Bound states of a waveguide junction with three leads

· ↑ · A B C D
· E F G H I J
· K L M · · ·
· N O P Q · ·
← R S T · · ·
· ↓ · · · · ·

The lettered columns are 3, 3, 3, 2, 2 and 3 wide, and the rows, from the top, 3, 3, 2, 2 and 3 high. Each arrow continues its row or column to infinity. With hard walls, bound the eigenvalues λₙ of −∇² below the continuum.

Bounds are rounded outwards (lower ones down, upper ones up). Gaps and binding energies come from the printed numbers.

The leads are 3 wide, so the continuum's edge is π²/9 = 1.096623. Cutting off the leads and separating these pieces, with Neumann conditions on all sides that aren't entirely wall, can only lower any level that lies below the edge:

piece | size | hard on | levels/π²
AGMPT | 3×13 | bottom, top | 0 + (1/13)² = 1/169; 0 + (2/13)² = 4/169; 0 + (3/13)² = 9/169; 0 + (4/13)² = 16/169; too high: (1/3)² + (1/13)² = 178/1521
BCDHIJ | 7×6 | right, bottom, top | (1/14)² + (1/6)² = 29/882; (3/14)² + (1/6)² = 65/882; too high: (1/14)² + (1/3)² = 205/1764
EKN | 3×7 | left | (1/6)² + 0 = 1/36; (1/6)² + (1/7)² = 85/1764; (1/6)² + (2/7)² = 193/1764; too high: (1/6)² + (3/7)² = 373/1764
FLOS | 3×10 | bottom, top | 0 + (1/10)² = 1/100; 0 + (1/5)² = 1/25; 0 + (3/10)² = 9/100; too high: (1/3)² + (1/10)² = 109/900
Q | 2×2 | right, bottom, top | too high: (1/4)² + (1/2)² = 5/16
R | 3×3 | no side | 0 + 0 = 0; too high: 0 + (1/3)² = 1/9

With 13 values below 1/9, at most 13 levels lie there. Hard walls around BCDHIJ (7×6, with 85/1764 and 193/1764) and EFGKLMNOPRST (9×10, with 181/8100, 106/2025, 481/8100, 181/2025 and 829/8100) prove at least seven.

Cut each lead off. A hard wall at the cut raises the levels. A Robin wall with the coefficient κ = √(t − ε), where t is that lead's threshold, can only lower any level that lies below the energy ε. With ε at the edge, finite elements (Lehmann–Goerisch from below, Ritz from above) bracket the count:

lead kept, in widths | Robin levels ≥ | hard levels ≤ | count | time
0 | 0.1836, 0.3131, 0.3684, 0.5064, 0.5618, 0.7117, 0.8272, 0.9914, 1.112 | 0.2101, 0.3533, 0.4972, 0.5544, 0.6635, 0.8748, 0.9922, 1.124 | 7 to 8 | 0.5 s
1/2 | 0.2044, 0.3513, 0.4707, 0.5378, 0.6252, 0.7866, 0.8892, 1.025, 1.116 | 0.2052, 0.3518, 0.4773, 0.5416, 0.6371, 0.8161, 0.9344, 1.073, 1.122 | 8 | 0.6 s
3/2 | 0.2047, 0.3515, 0.4741, 0.5397, 0.6311, 0.7999, 0.9071, 1.033, 1.115 | 0.2048, 0.3516, 0.4743, 0.5398, 0.6315, 0.8011, 0.9105, 1.042, 1.119 | 8 | 0.6 s

Putting ε at each level gives the lower bounds below, and trial tails that decay at the rate κ give the upper ones. Binding is the edge minus the upper bound.

n | κ | lower | upper | binding/edge | gap/binding
1 | 0.9442 | 0.204779 | 0.204781 | 81.3% | 0.00022%
2 | 0.863 | 0.351589 | 0.351592 | 67.9% | 0.00040%
3 | 0.7888 | 0.474166 | 0.474174 | 56.8% | 0.0013%
4 | 0.7461 | 0.539765 | 0.539772 | 50.8% | 0.0013%
5 | 0.682 | 0.631304 | 0.631311 | 42.4% | 0.0015%
6 | 0.5441 | 0.800497 | 0.800509 | 27.0% | 0.0041%
7 | 0.4333 | 0.908744 | 0.908761 | 17.1% | 0.0090%
8 | 0.2442 | 1.03690 | 1.03694 | 5.44% | 0.067%

So exactly eight levels lie below the edge. The maps give the trial probabilities in percent (uncertified), with the sign of ψ, or ± where both signs matter.

n = 1, with under 1% in the leads:
 ·  ·  1 <1 <1 <1
 3  9  6  1 <1 <1
 6 20  7  ·  ·  ·
 6 19  7 <1  ·  ·
 4  8  3  ·  ·  ·

n = 2, with under 1% in the leads:
  ·   ·  +8 +15 +13  +5
 <1  +1 +15 +17 +13  +5
 <1  <1  +1   ·   ·   ·
 −1  −2  <1  <1   ·   ·
 −2  −2  <1   ·   ·   ·

n = 3, with 1% in the leads:
  ·   ·  <1  −1  −5  −3
 +4 +15  +9  −1  −4  −3
 +1  +7  +4   ·   ·   ·
 −5  −6  ±1  <1   ·   ·
−14 −14  −2   ·   ·   ·

n = 4, with 1% in the leads:
  ·   ·  <1  <1  −1  −1
−12  −6  +4  <1  −1  −1
−14  ±6  +8   ·   ·   ·
 −7  ±6 +16  <1   ·   ·
 −3  +4  +9   ·   ·   ·

n = 5, with 2% in the leads:
  ·   ·  +9  +3  −6 −10
 −1  ±1 +16  +4  −6 −10
 <1  −2  ±1   ·   ·   ·
 +3  ±2  −4  <1   ·   ·
+15  ±3  −2   ·   ·   ·

n = 6, with 6% in the leads:
  ·   ·  −6  −7  ±1  +5
 −6  ±5  ±9  −3  ±1  +6
 −4  ±3  +7   ·   ·   ·
 ±1  −2  ±2  <1   ·   ·
+17  ±4  −5   ·   ·   ·

n = 7, with 11% in the leads:
  ·   ·  <1  <1  <1  <1
+23  +9  <1  <1  <1  <1
 ±3  −8  −1   ·   ·   ·
 −7 −10  +3  <1   ·   ·
 +9  +6 +10   ·   ·   ·

n = 8, with 14% in the leads:
  ·   ·  ±1  −5  −2  +3
 <1  +4 +11  −2  ±1  +5
 −1  −2  −6   ·   ·   ·
 ±1  ±4 −11  <1   ·   ·
 −9 +16  ±2   ·   ·   ·